Barta and Temple with polynomials for a quadratic-plus-quartic potential in a box

(a) A particle in the interval |x| < 1, with ψ = 0 on the boundary, has H = −d²/dx² + V with V = 8x² − 20x⁴ (ħ²/2m = 1). E₀ is its lowest energy. Enclose E₀.
(b) As in (a), with V = 20x² − 20x⁴.
(c) As in (a), with V = 30x² − 20x⁴.

Bounds are rounded outwards (lower ones down, upper ones up), the second level without V is rounded down, and energy variances are rounded up. Gaps and percentages come from the rounded numbers as printed.

(a) The ground state has no node, so work among even states. By symmetry all formulas are written for x > 0.

If ψ > 0 inside, Barta's inequality gives E₀ ≥ inf U, where U = Hψ/ψ.

For ψ = (1 − x²)(1 + x²/20) = 1 − 19x²/20 − x⁴/20, Hψ = 19/10 + 43x²/5 − 138x⁴/5 + 93x⁶/5 + x⁸, and
  (1 − x)(1 + x)(20 + x²)(U − 9/5) = 2 + 1031x²/5 − 2751x⁴/5 + 372x⁶ + 20x⁸ = x²(x² − 7/10)²(400 + 20x²) + 2 + 51x²/5 ≥ 0
so E₀ ≥ 9/5 = 1.8.

For ψ = (1 − x²)(1 − x²/5 + 2x⁴/5) = 1 − 6x²/5 + 3x⁴/5 − 2x⁶/5, Hψ = 12/5 + 4x²/5 − 88x⁴/5 + 144x⁶/5 − 76x⁸/5 + 8x¹⁰, and
  (1 − x)(1 + x)(5 − x² + 2x⁴)(U − 12/5) = 92x²/5 − 476x⁴/5 + 744x⁶/5 − 76x⁸ + 40x¹⁰ = x²(x² − 2/5)²[40(x² − 11/20)² + 871/10] + 8x²(x² − 11/20)² + 27x²/250 ≥ 0
so E₀ ≥ 12/5 = 2.4.

Without V the second level of this sector is 9π²/4 > 22. As
  V + 12 = 12 + 8x² − 20x⁴ = (1 − x²)(12 + 20x²) ≥ 0
H's second level is E₁ ≥ 22 − 12 = 10 = ρ. If E₁ ≥ ρ, then (H − E₀)(H − ρ) ≥ 0, so a state of mean energy η < ρ and variance σ² gives Temple's bounds η − σ²/(ρ − η) ≤ E₀ ≤ η.

For ψ = 1 − x², (H − 3)ψ = −1 + 11x² − 28x⁴ + 20x⁶. Averaging over the normalized measure, ⟨xⁿ⟩ = 1/(n + 1). Then
  ‖ψ‖² = ⟨1 − 2x² + x⁴⟩ = 1 − 2/3 + 1/5 = 8/15
  (ψ, (H − 3)ψ) = ⟨−1 + 12x² − 39x⁴ + 48x⁶ − 20x⁸⟩ = −1 + 4 − 39/5 + 48/7 − 20/9 = −52/315
  ‖(H − 3)ψ‖² = ⟨1 − 22x² + 177x⁴ − 656x⁶ + 1224x⁸ − 1120x¹⁰ + 400x¹²⟩ = 1 − 22/3 + 177/5 − 656/7 + 136 − 1120/11 + 400/13 = 4556/15015
so η = 3 + (−52/315)/(8/15) = 113/42 and σ² = (4556/15015)/(8/15) − (13/42)² < 0.474. Thus E₀ ≥ 113/42 − 0.474/(10 − 113/42) > 2.625.

So 2.625 ≤ E₀ ≤ 2.691, a gap of 2.7% of the kinetic energy (2.48). Numerically (uncertified) E₀ ≈ 2.6791. On the same scale the lower bounds 1.800, 2.400 and 2.625 miss it by 35%, 11% and 2.2%, and the upper by 0.48%.

(b) For ψ = (1 − x²)(1 − x²/5) = 1 − 6x²/5 + x⁴/5, Hψ = 12/5 + 88x²/5 − 44x⁴ + 28x⁶ − 4x⁸, and
  (5 − x²)(U − 12/5) = 512x²/5 − 120x⁴ + 20x⁶ = x²(1 − x²)(100 − 20x²) + 12x²/5 ≥ 0
so E₀ ≥ 12/5 = 2.4.

For ψ = (1 − x²)(1 − 7x²/8 + 3x⁴/4) = 1 − 15x²/8 + 13x⁴/8 − 3x⁶/4, Hψ = 15/4 + x²/2 − 35x⁴ + 70x⁶ − 95x⁸/2 + 15x¹⁰, and
  (1 − x)(1 + x)(8 − 7x² + 6x⁴)(U − 15/4) = 241x²/4 − 1315x⁴/4 + 1165x⁶/2 − 380x⁸ + 120x¹⁰ = x²(x² − 1/2)²[120(x² − 13/12)² + 445/32] + (13225/96)x²(x² − 91/230)² ≥ 0
so E₀ ≥ 15/4 = 3.75.

As
  V = 20x² − 20x⁴ = 20x²(1 − x²) ≥ 0
H's second level is E₁ ≥ 22 = ρ.

For ψ = 1 − 2x² + 3x⁴/2 − x⁶/2, (H − 4)ψ = 10x² − 51x⁴ + 72x⁶ − 40x⁸ + 10x¹⁰. Averaging over the normalized measure, ⟨xⁿ⟩ = 1/(n + 1). Then
  ‖ψ‖² = ⟨1 − 4x² + 7x⁴ − 7x⁶ + 17x⁸/4 − 3x¹⁰/2 + x¹²/4⟩ = 1 − 4/3 + 7/5 − 1 + 17/36 − 3/22 + 1/52 = 2714/6435
  (ψ, (H − 4)ψ) = ⟨10x² − 71x⁴ + 189x⁶ − 531x⁸/2 + 447x¹⁰/2 − 116x¹² + 35x¹⁴ − 5x¹⁶⟩ = 10/3 − 71/5 + 27 − 59/2 + 447/22 − 116/13 + 7/3 − 5/17 = 2467/36465
  ‖(H − 4)ψ‖² = ⟨100x⁴ − 1020x⁶ + 4041x⁸ − 8144x¹⁰ + 9464x¹² − 6780x¹⁴ + 3040x¹⁶ − 800x¹⁸ + 100x²⁰⟩ = 20 − 1020/7 + 449 − 8144/11 + 728 − 452 + 3040/17 − 800/19 + 100/21 = 30013/74613
so η = 4 + (2467/36465)/(2714/6435) = 191953/46138 and σ² = (30013/74613)/(2714/6435) − (7401/46138)² < 0.929. Thus E₀ ≥ 191953/46138 − 0.929/(22 − 191953/46138) > 4.108.

So 4.108 ≤ E₀ ≤ 4.161, a gap of 2.1% of the kinetic energy (2.58). Numerically (uncertified) E₀ ≈ 4.1383. On the same scale the lower bounds 2.400, 3.750 and 4.108 miss it by 67%, 15% and 1.2%, and the upper by 0.88%.

(c) For ψ = (1 − x²)(1 − 5x²/4 + x⁴) = 1 − 9x²/4 + 9x⁴/4 − x⁶, Hψ = 9/2 + 3x² − 115x⁴/2 + 225x⁶/2 − 75x⁸ + 20x¹⁰, and
  (1 − x)(1 + x)(4 − 5x² + 4x⁴)(U − 9/2) = 105x²/2 − 541x⁴/2 + 468x⁶ − 300x⁸ + 80x¹⁰ = x²(x² − 1/2)²[80(x² − 11/8)² + 381/7] + (625/28)x²(x² − 11/50)² ≥ 0
so E₀ ≥ 9/2 = 4.5.

As
  V = 30x² − 20x⁴ = x²(30 − 20x²) ≥ 0
H's second level is E₁ ≥ 22 = ρ.

For ψ = 1 − 5x²/4 + x⁴/4, (H − 6)ψ = −7/2 + 69x²/2 − 59x⁴ + 65x⁶/2 − 5x⁸. Averaging over the normalized measure, ⟨xⁿ⟩ = 1/(n + 1). Then
  ‖ψ‖² = ⟨1 − 5x²/2 + 33x⁴/16 − 5x⁶/8 + x⁸/16⟩ = 1 − 5/6 + 33/80 − 5/56 + 1/144 = 313/630
  (ψ, (H − 6)ψ) = ⟨−7/2 + 311x²/8 − 103x⁴ + 919x⁶/8 − 483x⁸/8 + 115x¹⁰/8 − 5x¹²/4⟩ = −7/2 + 311/24 − 103/5 + 919/56 − 161/24 + 115/88 − 5/52 = −4577/20020
  ‖(H − 6)ψ‖² = ⟨49/4 − 483x²/2 + 6413x⁴/4 − 8597x⁶/2 + 11517x⁸/2 − 4180x¹⁰ + 6585x¹²/4 − 325x¹⁴ + 25x¹⁶⟩ = 49/4 − 161/2 + 6413/20 − 8597/14 + 3839/6 − 380 + 6585/52 − 65/3 + 25/17 = 427013/92820
so η = 6 + (−4577/20020)/(313/630) = 495915/89518 and σ² = (427013/92820)/(313/630) − (41193/89518)² < 9.05. Thus E₀ ≥ 495915/89518 − 9.05/(22 − 495915/89518) > 4.99.

So 4.99 ≤ E₀ ≤ 5.54, a gap of 20% of the kinetic energy (2.82). Numerically (uncertified) E₀ ≈ 5.149. On the same scale the lower bounds 4.50 and 4.99 miss it by 23% and 5.6%, and the upper by 14%.